Raising a lower bound one operator at a time: 4 electrons in 4 orbitals of [H₂Al···H···SiH₃]⁺ with H1 1.56 Å from Al and 2.75 Å from Si

The reacting complex [H₂Al···H···SiH₃]⁺, with H1 1.56 Å from Al and 2.75 Å from Si, in a straight line. Bond lengths in Å: Si–H8 1.46. We keep 4 electrons in 4 localized RHF/cc-pVDZ orbitals, and freeze the other 28. Filled in the mean field: 1 = σ(H1–Al), 2 = σ(Si–H8). Empty: 3 = p(Si), 4 = σ*(Si–H8).

Let a_p and b_p remove an up and a down electron from orbital p, and E_pq = a_p†a_q + b_p†b_q. Then H = Σ h_pq E_pq + ½ Σ (pq|rs) (E_pq E_rs − δ_qr E_ps) is defined by these rounded integrals, with h_pq = h_qp and (pq|rs) = (qp|rs) = (rs|pq). Any others are set to zero. That can drop small repulsion integrals, apart from their mean field, which we add to h. With that and the rounding, this H is only a model of the active space. Energies are in millihartree.
h11 = −1552, h22 = −1731, h33 = −1244, h44 = −1080, h12 = −7, h13 = −17, h14 = −9, h23 = 21, h24 = 40, h34 = 99
(11|11) = 539, (11|22) = 165, (11|33) = 233, (11|44) = 171, (22|22) = 591, (22|33) = 324, (22|44) = 501, (33|33) = 372, (33|44) = 319, (44|44) = 474
(13|13) = 31, (14|14) = 2, (23|23) = 25, (24|24) = 118, (34|34) = 23
(11|12) = 2, (11|13) = 76, (11|14) = −14, (11|23) = −18, (11|24) = 17, (11|34) = −15, (22|12) = −6, (22|13) = −32, (22|14) = 15, (22|23) = 12, (22|24) = −75, (22|34) = −5, (33|12) = 4, (33|13) = −32, (33|14) = 4, (33|23) = −4, (33|24) = 42, (33|34) = −2, (44|12) = −4, (44|13) = −31, (44|14) = 13, (44|23) = 3, (44|24) = −74, (44|34) = −4
(12|13) = −2, (12|23) = −4, (12|24) = 6, (12|34) = −3, (13|14) = −5, (13|23) = 2, (13|24) = −7, (14|23) = −3, (14|24) = −3, (14|34) = −4, (23|24) = −10, (23|34) = 20, (24|34) = −6

E₀ is the lowest energy of this finite-basis H for N↑ = 2 up and N↓ = 2 down electrons. Write u_p = a_p†a_p and d_p = b_p†b_p for the occupations. ⟨H⟩ is linear in the moments, the expectation values of normal-ordered products, which make up the reduced density matrices (RDMs). As H is real, we can take the state to be real, so that a product and its adjoint have the same moment. We also average every state over exchanging up and down, so that ⟨d1⟩ = ⟨u1⟩ and so on. Minimizing ⟨H⟩ over all values of the moments that meet a chosen set of necessary conditions is a semidefinite program, and gives a lower bound (the variational 2-RDM method, or bootstrap).

The N-representability conditions that we impose are:
- Sum rules: ⟨(N↑ − 2)X⟩ = ⟨(N↓ − 2)X⟩ = 0, where X is 1, a_p†a_q or b_p†b_q.
- Products of occupations have the moments of some probability distribution over determinants. Any other moment has the box bounds ±0.5.
- The square O†O has ⟨O†O⟩ ≥ 0 for every real combination O of the operators in a chosen basis, so that their moment matrix ⟨A†B⟩ is positive semidefinite. It has a block for each way of changing N↑ and N↓, up to exchanging them: a†a (with b†b and 1), a†b, aa, ba, a†a†, a†b†, a and a†. Complete blocks give the P (pair), Q (hole pair) and G (particle–hole) conditions.

This H is small enough to diagonalize, so we do that first. To make a trial state, we take the main kets of the exact lowest state, and optimize and round their amplitudes. This trial state, which we don't normalize, gives an upper bound. In its kets, pq creates the singlet pair a_p†b_q† + a_q†b_p†, and pp creates a_p†b_p†.
ψ = 500|11 22⟩ − 49|11 44⟩ − 16|22 33⟩ − 13|11 33⟩ + 10|11 34⟩ − 4|13 22⟩ − 3|11 23⟩ + 3|22 34⟩ + 2|12 33⟩ − 2|12 34⟩ + 2|33 44⟩ + |13 24⟩
Its energy is U ≈ −4789.868, and its correlation energy, counted from its first ket, is 13.9. The orbitals hold 2.00, 1.98, 0.00 and 0.02 electrons. By the gap we mean U minus the lower bound, and by a gain or loss a rise or fall of the lower bound. We also solve with complete blocks beforehand, and use that bound and E₀ to judge our progress and decide when to stop.

We start with the operators that come nearest to annihilating ψ, those whose ⟨A†A⟩ in ψ is under 0.7 times its average over all states with this number and spin:
Block a†a: all but the constant, u1, u2, a3†a1, a3†a2, a4†a1, a4†a2, d1, d2, b3†b1, b3†b2, b4†b1 and b4†b2
Block a†b: all but a3†b1, a3†b2, a4†b1 and a4†b2
Block aa: all but a2a1
Block ba: all but b1a1, b2a1, b1a2 and b2a2
Block a†a†: all but a3†a4†
Block a†b†: all but a3†b3†, a3†b4†, a4†b3† and a4†b4†
Block a: a3, a4
Block a†: a1†, a2†
The bound is then −5028.0.

At each step we look for single operators or small groups that would rule out the current minimizer, and shortlist them, mainly by cheap estimates that use ψ. We try each candidate by solving again, and keep the one that raises the bound most per operator. Those that we show or work through are picked afterwards: the winner, and a sample that favours large gains and violations. Choices are made before rounding, and ties or very near ties are broken arbitrarily. Gains, losses and computed bounds follow from the rounded gaps, so a very small gain or loss shows as zero. Moments, matrix entries, weights and other diagnostics are each rounded from unrounded values, so they can disagree in the last digits, or show as zero when small. Numbers are computed in floating point unless they are called proved. Proved bounds are rounded outwards, and the windows between them come from the printed numbers, as do percentages. By the minimizer we mean the optimal moments, taken near their analytic centre if they aren't unique.

The dual solution is a certificate: it writes ⟨H⟩ as the bound plus nonnegative terms, such as weighted squares. A term's slack is its value in ψ, so the slacks add up to the gap and show where the bound, or ψ, falls short. In a tight certificate, an operator's square can therefore have a large weight only if the operator nearly annihilates ψ. A certificate's split into squares isn't unique, so squares that we quote in different places can come from different splits.

Step 1. The gap is 238.1. We try 36 candidates, and show 8.
Slack in each block or other part of the certificate, leaving out any that rounds to zero: box bounds 225, determinants 3, a†a 3, a†b 1, ba 2, a†a† 1, a†b† 3.
Terms with most slack, taking at most one from each block: 236(0.5 + ⟨a2†b2†b4a4⟩) has 95; 62(0.5 + ⟨a1†b1†b3a3⟩) has 29.
(a) The minimizer has ⟨u1a2†a3⟩ = 0.5 (−0.01 in ψ; coefficient −64 in ⟨H⟩, counting every term with this moment), ⟨u1⟩ = 1, ⟨u1u2⟩ = 1 and ⟨u1u3⟩ = 0. For O = a2†a1 + 0.4 a3†a1,
⟨O†O⟩ = [⟨u1⟩ − ⟨u1u2⟩] + 0.16[⟨u1⟩ − ⟨u1u3⟩] − 0.8⟨u1a2†a3⟩ = 0.00 + 0.16 − 0.40 = −0.24, against 0.18 in ψ.
Adding a3†a1 would constrain ⟨a1†b1†b3a3⟩, ⟨a1†b2†b4a3⟩, ⟨a1†b1†b4a3⟩, ⟨a1†a2†a4a3⟩ and 4 more, whose box-bound terms have slack 29 + 14 + 10 + 8 + 5 = 66. It gains 70.6.
(b) The minimizer has ⟨u2a1†a4⟩ = −0.5 (0.00 in ψ; coefficient 36 in ⟨H⟩), ⟨a1†a2†a4a3⟩ = 0.5 (0.00 in ψ; coefficient −16 in ⟨H⟩), ⟨u2⟩ = 1, ⟨u3⟩ = 0, ⟨u2u4⟩ = 0 and ⟨a2†a3⟩ = 0.5. For O = a1†a2 + a1†a3 − 0.7 a4†a2,
⟨O†O⟩ = [⟨u2⟩ − ⟨u1u2⟩] + [⟨u3⟩ − ⟨u1u3⟩] + 0.49[⟨u2⟩ − ⟨u2u4⟩] + 2[⟨a2†a3⟩ − ⟨u1a2†a3⟩] + 1.4⟨u2a1†a4⟩ − 1.4⟨a1†a2†a4a3⟩ = 0.00 + 0.00 + 0.49 + 0.00 − 0.70 − 0.70 = −0.91, against 0.48 in ψ.
Adding a4†a2 would constrain ⟨a2†b2†b4a4⟩, ⟨a2†b2†b4a3⟩, ⟨a1†b2†b4a3⟩, ⟨a1†a2†a4a3⟩ and 4 more, whose box-bound terms have slack 95 + 19 + 14 + 8 + 8 = 144. It gains 157.1.
(c) The minimizer has ⟨d2a1†a3⟩ = 0.5 (−0.01 in ψ; coefficient −128 in ⟨H⟩), ⟨d2a1†a4⟩ = −0.5 (0.00 in ψ; coefficient 60 in ⟨H⟩), ⟨u1d2⟩ = 1, ⟨u2d3⟩ = 0, ⟨u2d4⟩ = 0 and ⟨d2a3†a4⟩ = 0. For O = b3a2 − b4a2 − 0.7 b1a2,
⟨O†O⟩ = ⟨u2d3⟩ + ⟨u2d4⟩ + 0.49⟨u1d2⟩ − 2⟨d2a3†a4⟩ − 1.4⟨d2a1†a3⟩ + 1.4⟨d2a1†a4⟩ = 0.00 + 0.00 + 0.49 + 0.00 − 0.70 − 0.70 = −0.91, against 0.50 in ψ.
Adding b1a2 would constrain ⟨a1†b2†b4a3⟩, ⟨a1†b2†b4a4⟩, ⟨a1†b2†b3a4⟩, ⟨a1†b2†b3a3⟩ and 4 more, whose box-bound terms have slack 14 + 6 + 6 + 4 + 2 = 32. It gains 37.6.
Gains from other candidates: u2 → 7.9; b3†b1 → 70.6; b4†b2 → 157.1; a4†b2 → 142.9; a4†b3† → 57.0.
We keep a4†a2, which moves an electron from σ(Si–H8) to σ*(Si–H8). To see why b2†b4 and a4†a2 go together, note that b2†b4|11 44⟩ = a4†a2|11 22⟩. These kets have amplitudes −49 and 500 in ψ, so they cancel in b2†b4 + 0.098 a4†a2. Its square averages to 0.00044 in ψ, against 0.010 for b2†b4 alone. The new certificate has a4†a2 in the square of b2†b4 − 0.18 b4†b3 + 0.17 u3 + 0.13 a4†a2 + …, with weight 934, and its cross terms with a4†a2 supply all of the coefficient 236 of ⟨a2†b2†b4a4⟩ in ⟨H⟩.

Step 2. The gap is 81.0. We try 30 candidates, and show 12.
Terms with most slack: 62(0.5 + ⟨a1†b1†b3a3⟩) has 29; 50(0.5 + ⟨a2†b2†b3a3⟩) has 24; 20(0.5 − ⟨a1†b1†b4a3⟩) has 10.
(a) The minimizer has ⟨a1†b2†b3a3⟩ = −0.5 (0.00 in ψ; coefficient 8 in ⟨H⟩) and ⟨a1†b1†b3a3⟩ = −0.5 (−0.03 in ψ; coefficient 62 in ⟨H⟩). For A = a1†b1†, B = a1†b2† and C = a3†b3†,
⟨A†A⟩ = 1 − 2⟨u1⟩ + ⟨u1d1⟩ = 0.00
⟨A†B⟩ = −⟨a1†a2⟩ + ⟨d1a1†a2⟩ = 0.00, ⟨B†B⟩ = 1 − ⟨u1⟩ − ⟨u2⟩ + ⟨u1d2⟩ = 0.00
⟨A†C⟩ = ⟨a1†b1†b3a3⟩ = −0.5, ⟨B†C⟩ = ⟨a1†b2†b3a3⟩ = −0.5, ⟨C†C⟩ = 1 − 2⟨u3⟩ + ⟨u3d3⟩ = 0.99
So O = A + B + 0.7C has ⟨O†O⟩ = −0.91, against 0.44 in ψ.
Adding a3†b3† would constrain ⟨a1†b1†b3a3⟩, ⟨a2†b2†b3a3⟩ and ⟨a1†b2†b3a3⟩, whose box-bound terms have slack 29 + 24 + 4 = 57. It gains 56.0.
(b) The minimizer has ⟨a2†b2†b3a3⟩ = −0.5 (−0.03 in ψ; coefficient 50 in ⟨H⟩), ⟨u2d2⟩ = 0.97 and ⟨u3d3⟩ = 0.00. For O = b3a3 + 0.4 b2a2,
⟨O†O⟩ = ⟨u3d3⟩ + 0.16⟨u2d2⟩ + 0.8⟨a2†b2†b3a3⟩ = 0.00 + 0.16 − 0.40 = −0.24, against 0.14 in ψ.
Adding b2a2 would constrain ⟨a2†b2†b3a3⟩, whose box-bound term has slack 24. It gains 25.2.
(c) The minimizer has ⟨d2a1†a3⟩ = 0.5 (−0.01 in ψ; coefficient −128 in ⟨H⟩), ⟨u2⟩ = 0.98, ⟨u3⟩ = 0.00 and ⟨u1u3⟩ = 0.00. For O = b1†b3 − 0.4 u2,
⟨O†O⟩ = [⟨u3⟩ − ⟨u1u3⟩] + 0.16⟨u2⟩ − 0.8⟨d2a1†a3⟩ = 0.00 + 0.16 − 0.40 = −0.24, against 0.17 in ψ.
Adding u2 would constrain ⟨d2a1†a3⟩, whose box-bound term has slack 2. It gains 2.0.
Gains from other candidates: a3†a1 → 43.5; d1 → 2.0; b3†b1 → 42.2; b4†b1 → 19.4; a3†b1 → 49.2; b1a2 → 11.7; a4†b3† → 17.8; a1 → 1.8; a3† → 1.8.
We keep a3†b3†, which puts a pair into p(Si).

Step 3. The gap is 25.02. We try 27 candidates, and show 9.
Terms with most slack: 20(0.5 − ⟨a1†b1†b4a3⟩) has 10; 12(0.5 − ⟨a1†b2†b3a4⟩) has 6.
(a) The minimizer has ⟨a1†b1†b4a4⟩ = −0.5 (0.00 in ψ; coefficient 4 in ⟨H⟩), ⟨a1†b2†b3a4⟩ = 0.5 (0.00 in ψ; coefficient −12 in ⟨H⟩), ⟨u1⟩ = 1.00, ⟨u3⟩ = 0.01, ⟨u4⟩ = 0.02, ⟨u1u4⟩ = 0.02, ⟨u2u3⟩ = 0.00 and ⟨a1†a3†a4a2⟩ = 0.00. For O = a1†a4 − a2†a3 + 0.7 b4†b1,
⟨O†O⟩ = [⟨u4⟩ − ⟨u1u4⟩] + [⟨u3⟩ − ⟨u2u3⟩] + 0.49[⟨u1⟩ − ⟨u1u4⟩] + 2⟨a1†a3†a4a2⟩ + 1.4⟨a1†b1†b4a4⟩ − 1.4⟨a1†b2†b3a4⟩ = 0.00 + 0.01 + 0.48 + 0.00 − 0.70 − 0.70 = −0.91, against 0.48 in ψ.
Adding b4†b1 would constrain ⟨a1†b1†b4a3⟩, ⟨a1†b2†b3a4⟩ and ⟨a1†b1†b4a4⟩, whose box-bound terms have slack 9.9 + 6.0 + 2.0 = 17.9. It gains 17.19.
(b) For O = b1†b4 − b2†b3 + 0.7 a4†a1,
⟨O†O⟩ = [⟨u4⟩ − ⟨u1u4⟩] + [⟨u3⟩ − ⟨u2u3⟩] + 0.49[⟨u1⟩ − ⟨u1u4⟩] + 2⟨a1†a3†a4a2⟩ + 1.4⟨a1†b1†b4a4⟩ − 1.4⟨a1†b2†b3a4⟩ = 0.00 + 0.01 + 0.48 + 0.00 − 0.70 − 0.70 = −0.91, against 0.48 in ψ.
Adding a4†a1 would constrain ⟨a1†b1†b4a3⟩, ⟨a1†b2†b3a4⟩ and ⟨a1†b1†b4a4⟩, whose box-bound terms have slack 9.9 + 6.0 + 2.0 = 17.9. It gains 17.25.
(c) The minimizer has ⟨a1†b1†b4a3⟩ = 0.5 (0.01 in ψ; coefficient −20 in ⟨H⟩), ⟨u1d1⟩ = 1.00 and ⟨u3d4⟩ = 0.00. For O = b4a3 − 0.4 b1a1,
⟨O†O⟩ = ⟨u3d4⟩ + 0.16⟨u1d1⟩ − 0.8⟨a1†b1†b4a3⟩ = 0.00 + 0.16 − 0.40 = −0.24, against 0.16 in ψ.
Adding b1a1 would constrain ⟨a1†b1†b4a3⟩ and ⟨a1†b1†b4a4⟩, whose box-bound terms have slack 9.9 + 2.0 = 11.9. It gains 10.53.
Gains from other candidates: a3†b1 → 14.68; a3†b2 → 2.32; a4†b2 → 6.51; b2a2 → 4.14; a3†b4† → 16.45; a4†b3† → 16.45.
We keep a4†a1, which moves an electron from σ(H1–Al) to σ*(Si–H8).

If a square averages to −v at the minimizer, forcing it up to zero should raise the bound by about kv²/2, where k is its stiffness. A new operator often gains more than that, since it allows other squares too. One extra solve gives the stiffness of every square: 1/k = gᵀ(∇²Φ)⁻¹g, where g is the gradient of that average with respect to the independent moments, and Φ = −μ Σ log det is the interior-point solver's barrier, summed over the blocks and scalar inequalities, at the central path's point with μ = gap/200. These estimates can be a poor guide, so we leave them out at steps where box bounds account for much of the gap.

Step 4. The gap is 7.77. We try 26 candidates, and show 8.
Slack by part: determinants 0.1, a†a 3.0, a†b 0.4, aa 0.1, ba 0.1, a†a† 0.1, a†b† 4.0.
(a) The minimizer has ⟨a2†b2†b3a3⟩ = −0.12 (−0.03 in ψ; coefficient 50 in ⟨H⟩). For A = a2†b2†, B = a1†b1†, C = a3†b3† and D = a4†b3†,
⟨A†A⟩ = 1 − 2⟨u2⟩ + ⟨u2d2⟩ = 0.0160
⟨A†B⟩ = ⟨a1†b1†b2a2⟩ = 0.0058, ⟨B†B⟩ = 1 − 2⟨u1⟩ + ⟨u1d1⟩ = 0.0025
⟨A†C⟩ = ⟨a2†b2†b3a3⟩ = −0.124, ⟨B†C⟩ = ⟨a1†b1†b3a3⟩ = −0.048, ⟨C†C⟩ = 1 − 2⟨u3⟩ + ⟨u3d3⟩ = 0.99
⟨A†D⟩ = ⟨a2†b2†b4a3⟩ = 0.054, ⟨B†D⟩ = ⟨a1†b1†b4a3⟩ = 0.046, ⟨C†D⟩ = −⟨a3†a4⟩ + ⟨d3a3†a4⟩ = 0.01, ⟨D†D⟩ = 1 − ⟨u3⟩ − ⟨u4⟩ + ⟨u3d4⟩ = 0.98
So O = A + 0.9B + 0.2C − 0.1D has ⟨O†O⟩ = −0.0085, against 0.037 in ψ.
Adding a4†b3† would give the enlarged matrix the lowest eigenvalue −0.0069, whose eigenvector's square has stiffness 44000, which suggests a gain of 1.0. It gains 1.33.
(b) The minimizer has ⟨a2†b2†b3a3⟩ = −0.124 (−0.03 in ψ; coefficient 50 in ⟨H⟩), ⟨u2⟩ = 0.98, ⟨u3⟩ = 0.007 and ⟨u2u3⟩ = 0.004. For O = b2†b3 + 0.1 a3†a2,
⟨O†O⟩ = [⟨u3⟩ − ⟨u2u3⟩] + 0.01[⟨u2⟩ − ⟨u2u3⟩] + 0.2⟨a2†b2†b3a3⟩ = 0.0030 + 0.0098 − 0.0248 = −0.0120, against 0.0059 in ψ.
Adding a3†a2 would give eigenvalue −0.019 and stiffness 11000, so we expect 2.0. It gains 3.19.
(c) The minimizer has ⟨a2†b2†b4a4⟩ = −0.121 (−0.097 in ψ; coefficient 236 in ⟨H⟩), ⟨u2d4⟩ = 0.0024 (0.0001 in ψ) and ⟨u4⟩ = 0.0154. For O = a2†b4 − 0.12 a4†b2,
⟨O†O⟩ = [⟨u4⟩ − ⟨u2d4⟩] + 0.0144[⟨u2⟩ − ⟨u2d4⟩] + 0.24⟨a2†b2†b4a4⟩ = 0.0130 + 0.0141 − 0.0290 = −0.0019, against 0.00089 in ψ.
Adding a4†b2 would give eigenvalue −0.0032 and stiffness 29000, so we expect 0.15. It gains 0.60.
Gains from other candidates: a3†b1 → 0.32; b2a2 → 3.68; a3†b4† and a4†b3† → 1.79; a3†b4†, a4†b3† and a4†b4† → 6.28; a4†b4† → 3.23.
We keep b2a2, which takes a pair from σ(Si–H8). Note that b4a4|11 44⟩ = b2a2|11 22⟩. These kets have amplitudes −49 and 500 in ψ, so they cancel in b4a4 + 0.098 b2a2. Its square averages to less than 0.00001 in ψ, against 0.010 for b4a4 alone. The new certificate has b2a2 in the square of b4a4 + 0.29 b3a3 − 0.14 b4a3 + 0.13 b2a2 + …, with weight 537, and its cross terms with b2a2 supply 141 of the coefficient 236 of ⟨a2†b2†b4a4⟩ in ⟨H⟩.

Step 5. The gap is 4.09. We try 28 candidates, and show 12.
Terms with most slack: the square of b1†b3 − 0.67 a4†a3 + 0.56 b2†b3 + 0.47 b3†b4 + … with weight 101 has 1.3; the square of a1†b1† − 0.46 a2†b4† − 0.46 a4†b2† + 0.44 a2†b2† + … with weight 183 has 0.9.
(a) The minimizer has ⟨a1†b1†b4a3⟩ = 0.07 (0.01 in ψ; coefficient −20 in ⟨H⟩) and ⟨u1d1⟩ = 0.988 (0.999 in ψ). For A = a1†b1†, B = a3†b4†, C = a4†b3† and D = a4†b4†,
⟨A†A⟩ = 1 − 2⟨u1⟩ + ⟨u1d1⟩ = 0.0036
⟨A†B⟩ = ⟨a1†b1†b4a3⟩ = 0.071, ⟨B†B⟩ = 1 − ⟨u3⟩ − ⟨u4⟩ + ⟨u3d4⟩ = 0.98
⟨A†C⟩ = ⟨a1†b1†b4a3⟩ = 0.071, ⟨B†C⟩ = ⟨a3†b4†b3a4⟩ = 0.00, ⟨C†C⟩ = 1 − ⟨u3⟩ − ⟨u4⟩ + ⟨u3d4⟩ = 0.98
⟨A†D⟩ = ⟨a1†b1†b4a4⟩ = −0.028, ⟨B†D⟩ = −⟨a3†a4⟩ + ⟨d4a3†a4⟩ = 0.00, ⟨C†D⟩ = −⟨a3†a4⟩ + ⟨d4a3†a4⟩ = 0.00, ⟨D†D⟩ = 1 − 2⟨u4⟩ + ⟨u4d4⟩ = 0.99
So O = A − 0.1B − 0.1C + 0.03D has ⟨O†O⟩ = −0.0060, against 0.019 in ψ.
Adding a3†b4†, a4†b3† and a4†b4† would give eigenvalue −0.019 and stiffness 8700, so we expect 1.6. They gain 3.25, and separately they gain 1.14, 1.14 and 1.79.
(b) The minimizer has ⟨a2†b2†b3a3⟩ = −0.07 (−0.03 in ψ; coefficient 50 in ⟨H⟩). For A = a2†b2†, B = a3†b3† and C = a4†b4†,
⟨A†A⟩ = 1 − 2⟨u2⟩ + ⟨u2d2⟩ = 0.0086
⟨A†B⟩ = ⟨a2†b2†b3a3⟩ = −0.074, ⟨B†B⟩ = 1 − 2⟨u3⟩ + ⟨u3d3⟩ = 0.99
⟨A†C⟩ = ⟨a2†b2†b4a4⟩ = −0.101, ⟨B†C⟩ = ⟨a3†b3†b4a4⟩ = 0.01, ⟨C†C⟩ = 1 − 2⟨u4⟩ + ⟨u4d4⟩ = 0.99
So O = A + 0.1B + 0.1C has ⟨O†O⟩ = −0.0064, against 0.0064 in ψ.
Adding a4†b4† would give eigenvalue −0.0093 and stiffness 36000, so we expect 1.6. It gains 1.79.
Gains from other candidates: a3†a1 → 0.97; a3†a2 → 1.17; b4†b2 → 0.04; a3†b1 and a3†b2 → 1.38; a3†b2 → 0.79; a3†b2 and a4†b2 → 1.74; b1a1 → 1.24; b2a1 → 0.17; b1a2 → 0.17; a4†b3† → 1.14.
We keep a4†b4†, which puts a pair into σ*(Si–H8). Note that a2†b2†|11 44⟩ = a4†b4†|11 22⟩. These kets have amplitudes −49 and 500 in ψ, so they cancel in a2†b2† + 0.098 a4†b4†. Its square averages to 0.0015 in ψ, against 0.011 for a2†b2† alone. The new certificate has a4†b4† in the square of a2†b2† − 0.21 a2†b4† − 0.21 a4†b2† + 0.1 a4†b4† + …, with weight 361, and its cross terms with a4†b4† supply 71 of the coefficient 236 of ⟨a2†b2†b4a4⟩ in ⟨H⟩.

Step 6. The gap is 2.304. We try 27 candidates, and show 6.
Slack by part: a†a 1.16, a†b 0.12, aa 0.06, ba 0.10, a†a† 0.05, a†b† 0.81.
Terms with most slack: the square of b1†b3 + 0.5 b2†b3 + 0.32 b1†b4 − 0.25 b2†b4 + … with weight 170 has 0.9; the square of a1†b1† + 0.92 a2†b2† − 0.12 a2†b4† − 0.12 a4†b2† + … with weight 251 has 0.6.
add | lowest eigenvector of the enlarged matrix | eigenvalue −v | eigenvector's square in ψ | k | kv²/2 | gain
a3†a1 | 0.7 b1†b3 − 0.5 b1†b4 − 0.3 b2†b4 + 0.08 a3†a1 + … | −0.0052 | 0.0042 | 39000 | 0.53 | 0.738
a3†a2 | 0.7 b2†b3 + 0.4 b1†b3 − 0.4 b2†b4 + 0.06 a3†a2 + … | −0.0027 | 0.0024 | 78000 | 0.28 | 0.380
b4†b2 | 0.7 b1†b3 − 0.6 a2†a4 + 0.3 a1†a3 − 0.07 b4†b2 + … | −0.00091 | 0.0027 | 220000 | 0.091 | 0.072
a3†b1, a3†b2 | 0.8 a1†b4 − 0.5 a1†b3 − 0.4 a2†b3 − 0.1 a1†b1 + … | −0.0046 | 0.0039 | 42000 | 0.44 | 0.631
b1a1 | 0.6 b3a3 − 0.6 b4a3 − 0.6 b3a4 + 0.08 b1a1 + … | −0.0057 | 0.0039 | 20000 | 0.32 | 0.482
a3†b4† | 0.7 a1†b1† + 0.4 a1†b2† + 0.4 a2†b2† − 0.07 a3†b4† + … | −0.0043 | 0.0037 | 84000 | 0.78 | 1.029
We keep a3†b4†, which puts a pair into p(Si) and σ*(Si–H8).

Step 7. The gap is 1.275. We try 27 candidates, and show 11.
Terms with most slack: the square of a2†b2† + 0.87 a1†b1† + 0.26 a1†b2† − 0.26 a4†b2† + … with weight 303 has 0.42; the square of b2†b4 − 0.46 b1†b3 + 0.37 b2†b3 − 0.34 a1†a3 + … with weight 157 has 0.23.
(a) The minimizer has ⟨a1†b1†b3a3⟩ = −0.0452 (−0.032 in ψ; coefficient 62 in ⟨H⟩), ⟨u1d1⟩ = 1.00, ⟨u2d2⟩ = 0.99, ⟨u3d3⟩ = 0.00257, ⟨a1†b1†b2a2⟩ = 0.00 and ⟨a2†b2†b3a3⟩ = −0.0309. For O = b3a3 + 0.05 b1a1 + 0.03 b2a2,
⟨O†O⟩ = ⟨u3d3⟩ + 0.0025⟨u1d1⟩ + 0.0009⟨u2d2⟩ + 0.1⟨a1†b1†b3a3⟩ + 0.06⟨a2†b2†b3a3⟩ + 0.003⟨a1†b1†b2a2⟩ = 0.00257 + 0.00250 + 0.00089 − 0.00452 − 0.00185 + 0.00000 = −0.00041, against 0.00038 in ψ.
Adding b1a1 would give eigenvalue −0.00079 and stiffness 150000, so we expect 0.047. It gains 0.056.
(b) The minimizer has ⟨a1†b2†b4a3⟩ = 0.024 (0.006 in ψ; coefficient −28 in ⟨H⟩) and ⟨a1†b2†b3a4⟩ = 0.022 (0.004 in ψ; coefficient −12 in ⟨H⟩). For A = a1†b2†, B = a2†b1†, C = a3†b4† and D = a4†b3†,
⟨A†A⟩ = 1 − ⟨u1⟩ − ⟨u2⟩ + ⟨u1d2⟩ = 0.0010
⟨A†B⟩ = ⟨a1†b2†b1a2⟩ = 0.00014, ⟨B†B⟩ = 1 − ⟨u1⟩ − ⟨u2⟩ + ⟨u1d2⟩ = 0.0010
⟨A†C⟩ = ⟨a1†b2†b4a3⟩ = 0.024, ⟨B†C⟩ = ⟨a1†b2†b3a4⟩ = 0.022, ⟨C†C⟩ = 1 − ⟨u3⟩ − ⟨u4⟩ + ⟨u3d4⟩ = 0.99
⟨A†D⟩ = ⟨a1†b2†b3a4⟩ = 0.022, ⟨B†D⟩ = ⟨a1†b2†b4a3⟩ = 0.024, ⟨C†D⟩ = ⟨a3†b4†b3a4⟩ = 0.00, ⟨D†D⟩ = 1 − ⟨u3⟩ − ⟨u4⟩ + ⟨u3d4⟩ = 0.99
So O = A + B − 0.05C − 0.05D has ⟨O†O⟩ = −0.0020, against 0.0033 in ψ.
Adding a4†b3† would give eigenvalue −0.0018 and stiffness 220000, so we expect 0.36. It gains 0.439.
Gains from other candidates: u1 → 0.021; a3†a1 and b3†b1 → 0.335; a3†a1 and b4†b2 → 0.337; d1 → 0.021; b3†b1 → 0.142; a3†b1 → 0.029; a3†b1 and a4†b2 → 0.219; a3†b2 → 0.030; a4†b2 → 0.108.
We keep a4†b3†, which puts a pair into p(Si) and σ*(Si–H8).

Step 8. The gap is 0.836. We try 26 candidates, and show 11.
Slack by part: a†a 0.38, a†b 0.08, aa 0.01, ba 0.09, a†a† 0.01, a†b† 0.27.
Terms with most slack: the square of b2†b4 − 0.43 b1†b3 − 0.36 a1†a3 − 0.33 b1†b4 + … with weight 163 has 0.24; the square of a1†b1† + 0.07 a1†b2† + 0.07 a2†b1† + 0.06 a1†b3† + … with weight 671 has 0.11.
(a) The minimizer has ⟨a1†b1†b3a3⟩ = −0.046 (−0.032 in ψ; coefficient 62 in ⟨H⟩). For A = a1†b3, B = a3†b3 and C = a3†b1,
⟨A†A⟩ = ⟨u3⟩ − ⟨u1d3⟩ = 0.00210
⟨A†B⟩ = −⟨d3a1†a3⟩ = −0.00030, ⟨B†B⟩ = ⟨u3⟩ − ⟨u3d3⟩ = 0.0008
⟨A†C⟩ = −⟨a1†b1†b3a3⟩ = 0.0456, ⟨B†C⟩ = ⟨a1†a3⟩ − ⟨d3a1†a3⟩ = −0.0148, ⟨C†C⟩ = ⟨u1⟩ − ⟨u1d3⟩ = 1.00
So O = A − 0.5B − 0.05C has ⟨O†O⟩ = −0.00020, against 0.00042 in ψ.
Adding a3†b1 would give eigenvalue −0.00057 and stiffness 140000, so we expect 0.023. It gains 0.027.
(b) The minimizer has ⟨a1†a2†a4a3⟩ = 0.025 (0.002 in ψ; coefficient −16 in ⟨H⟩). For A = a1†a3, B = b2†b4, C = a4†a2 and D = b3†b1,
⟨A†A⟩ = ⟨u3⟩ − ⟨u1u3⟩ = 0.0024
⟨A†B⟩ = ⟨a1†b4†b2a3⟩ = −0.0021, ⟨B†B⟩ = ⟨u4⟩ − ⟨u2u4⟩ = 0.0102
⟨A†C⟩ = ⟨a1†a2†a4a3⟩ = 0.025, ⟨B†C⟩ = ⟨a2†b2†b4a4⟩ = −0.097, ⟨C†C⟩ = ⟨u2⟩ − ⟨u2u4⟩ = 0.99
⟨A†D⟩ = ⟨a1†b1†b3a3⟩ = −0.046, ⟨B†D⟩ = ⟨a1†a2†a4a3⟩ = 0.025, ⟨C†D⟩ = ⟨a1†b4†b2a3⟩ = 0.00, ⟨D†D⟩ = ⟨u1⟩ − ⟨u1u3⟩ = 1.00
So O = A − 0.9B − 0.1C + 0.07D has ⟨O†O⟩ = −0.0028, against 0.0019 in ψ.
Adding b3†b1 would give eigenvalue −0.0019 and stiffness 89000, so we expect 0.16. It gains 0.189.
Gains from other candidates: u1 → 0.035; u2 → 0.035; a3†a1 → 0.135; a3†a1, b3†b1 and b4†b2 → 0.298; a3†b1 and a4†b2 → 0.069; a2a1 → 0.015; b1a1 → 0.042; b2a1 → 0.032; b1a2 → 0.032.
We keep b3†b1, which moves an electron from σ(H1–Al) to p(Si). Note that a1†a3|22 33⟩ = b3†b1|11 22⟩. These kets have amplitudes −16 and 500 in ψ, so they cancel in a1†a3 + 0.032 b3†b1. Its square averages to 0.00016 in ψ, against 0.0012 for a1†a3 alone.

Step 9. The gap is 0.647. We try 21 candidates.
As a check, we then solve for each operator not yet in block a†a, with these gains: the constant → 0.028; u1 → 0.028; u2 → 0.028; a3†a1 → 0.103; a3†a2 → 0.008; d1 → 0.028; d2 → 0.028; b3†b2 → 0.015; b4†b1 → 0.001; b4†b2 → 0.106.
And for each not yet in block a†b: a3†b1 → 0.014; a3†b2 → 0.008; a4†b1 → 0.006; a4†b2 → 0.030.
And for each not yet in block aa: a2a1 → 0.006.
And for each not yet in block ba: b1a1 → 0.042; b2a1 → 0.019; b1a2 → 0.019.
And for each not yet in block a†a†: a3†a4† → 0.006.
The best of these is also the best of our candidates. We keep b4†b2, which moves an electron from σ(Si–H8) to σ*(Si–H8). Note that a2†a4|11 44⟩ = b4†b2|11 22⟩. These kets have amplitudes −49 and 500 in ψ, so they cancel in a2†a4 + 0.098 b4†b2. Its square averages to 0.00044 in ψ, against 0.010 for a2†a4 alone.

Step 10. The gap is 0.541. We try 22 candidates, and show 9.
add | eigenvector | −v | in ψ | k | kv²/2 | gain
1 | 0.9 a1†a3 + 0.3 a1†a2 + 0.2 b2†b3 + 0.017 + … | −0.00023 | 0.00044 | 670000 | 0.018 | 0.027
a3†a2, b3†b2 | 0.5 a1†a4 − 0.4 b1†b4 + 0.4 b2†b3 − 0.4 a2†a3 + … | −0.00062 | 0.00055 | 140000 | 0.027 | 0.074
b3†b2 | 0.4 a1†a4 − 0.4 a2†a3 + 0.4 b2†b4 − 0.03 b3†b2 + … | −0.00038 | 0.00042 | 500000 | 0.036 | 0.059
a3†b1 | 0.8 a1†b3 + 0.4 a4†b4 + 0.2 a1†b1 − 0.04 a3†b1 + … | −0.00041 | 0.00033 | 110000 | 0.009 | 0.020
a3†b1, a4†b2 | 0.7 a1†b3 − 0.7 a2†b4 + 0.1 a1†b4 + 0.08 a4†b2 + … | −0.0028 | 0.00064 | 17000 | 0.067 | 0.108
a4†b2 | 0.7 a2†b4 − 0.6 a1†b3 − 0.3 a3†b3 − 0.08 a4†b2 + … | −0.0015 | 0.00048 | 49000 | 0.055 | 0.091
a2a1 | 0.9 a4a2 + 0.3 a3a2 − 0.2 a3a1 − 0.01 a2a1 + … | −0.000086 | 0.000094 | 2200000 | 0.008 | 0.020
b1a1 | 0.9 b3a3 + 0.3 b4a4 + 0.2 b3a2 + 0.04 b1a1 + … | −0.00062 | 0.00022 | 200000 | 0.038 | 0.044
b1a2 | 0.7 b4a4 − 0.5 b4a2 + 0.3 b4a3 − 0.016 b1a2 + … | −0.00013 | 0.00027 | 1200000 | 0.010 | 0.022
We keep a4†b2, which moves an electron from σ(Si–H8) to σ*(Si–H8) and flips its spin.

With 10 operators added, the bound is −4790.318 and the gap is 0.450. We stop here, because little is left to gain in this way.

To judge what completing one block would gain, we can add up kv²/2 over the negative eigenvectors that it would have at the last minimizer:
block | lowest eigenvalue | Σ kv²/2 | gain
a†a | −0.0010 | 0.11 | 0.134
a†b | −0.00047 | 0.022 | 0.070
aa | −0.000073 | 0.006 | 0.014
ba | −0.00087 | 0.071 | 0.087
a†a† | −0.000073 | 0.006 | 0.014
Completing every block, which gives all of P, Q and G, would leave a gap of 0.209. Adding the T1 and T2 conditions as well, ⟨O†O + OO†⟩ ≥ 0 for every cubic O, would leave 0.049.

To see which of the first 9 choices still matter, we take each out of the final basis in turn:
operators | gain when added | loss if removed now
a4†a2 | 157.1 | 0.168
a3†b3† | 56.0 | 2.71
a4†a1 | 17.25 | 0.014
b2a2 | 3.68 | 0.510
a4†b4† | 1.79 | 1.564
a3†b4† | 1.029 | 0.381
a4†b3† | 0.439 | 0.381
b3†b1 | 0.189 | 0.341
b4†b2 | 0.106 | 0.167

Call an orbital full if it holds over 1.5 electrons in ψ, empty if under 0.5, and otherwise half-full. This is what the bound loses when a whole class of operators is taken out of the basis, leaving aside the constant and any linear operators:
takes electrons from | puts them into | operators | loss
full | full | 8 | 0.326
empty | full | 12 | 8.82
empty | empty | 12 | 0.276
full | empty | 5 | 8.71
empty, full | – | 12 | 0.197
empty, empty | – | 5 | 0.715
full, full | – | 1 | 0.510
– | full, full | 5 | 7.76
– | empty, full | 12 | 0.511
– | empty, empty | 4 | 4.44

The sum-of-squares certificate for the conditions that we chose, rounded to rational numbers and verified in exact arithmetic, proves E₀ ≥ −4790.319. These are some of its main squares:
weight | operator | slack
722 | a2†b2† + 0.1 a4†b4† − 0.07 a2†b4† − 0.07 a4†b2† + … | 0.020
632 | a1†b1† + 0.15 a1†b3† + 0.15 a3†b1† + 0.07 a1†b2† + … | 0.026
160 | a1†a3 − 0.47 a2†a4 − 0.29 b2†b4 + 0.26 a1†a2 + … | 0.091
150 | b4a4 + 0.38 b3a3 − 0.13 b3a1 − 0.13 b1a3 + … | 0.022
83 | b2†b4 + 0.44 a2†a4 + 0.41 b2†b3 + 0.25 u3 + … | 0.037
70 | a2†b4 + 0.74 a2†b3 − 0.57 a1†b4 − 0.54 a1†b3 + … | 0.026
Since a2†b2† puts an electron into the nearly full σ(Si–H8), it nearly annihilates ψ, and its square averages to only 0.011 there.

With the trial state, we have proved −4790.319 ≤ E₀ ≤ −4789.868, a window of 0.451, or 3.2% of ψ's correlation energy. Our earlier diagonalization gave E₀ ≈ −4789.918, so the lower bound is off by 0.401 and the upper by 0.050.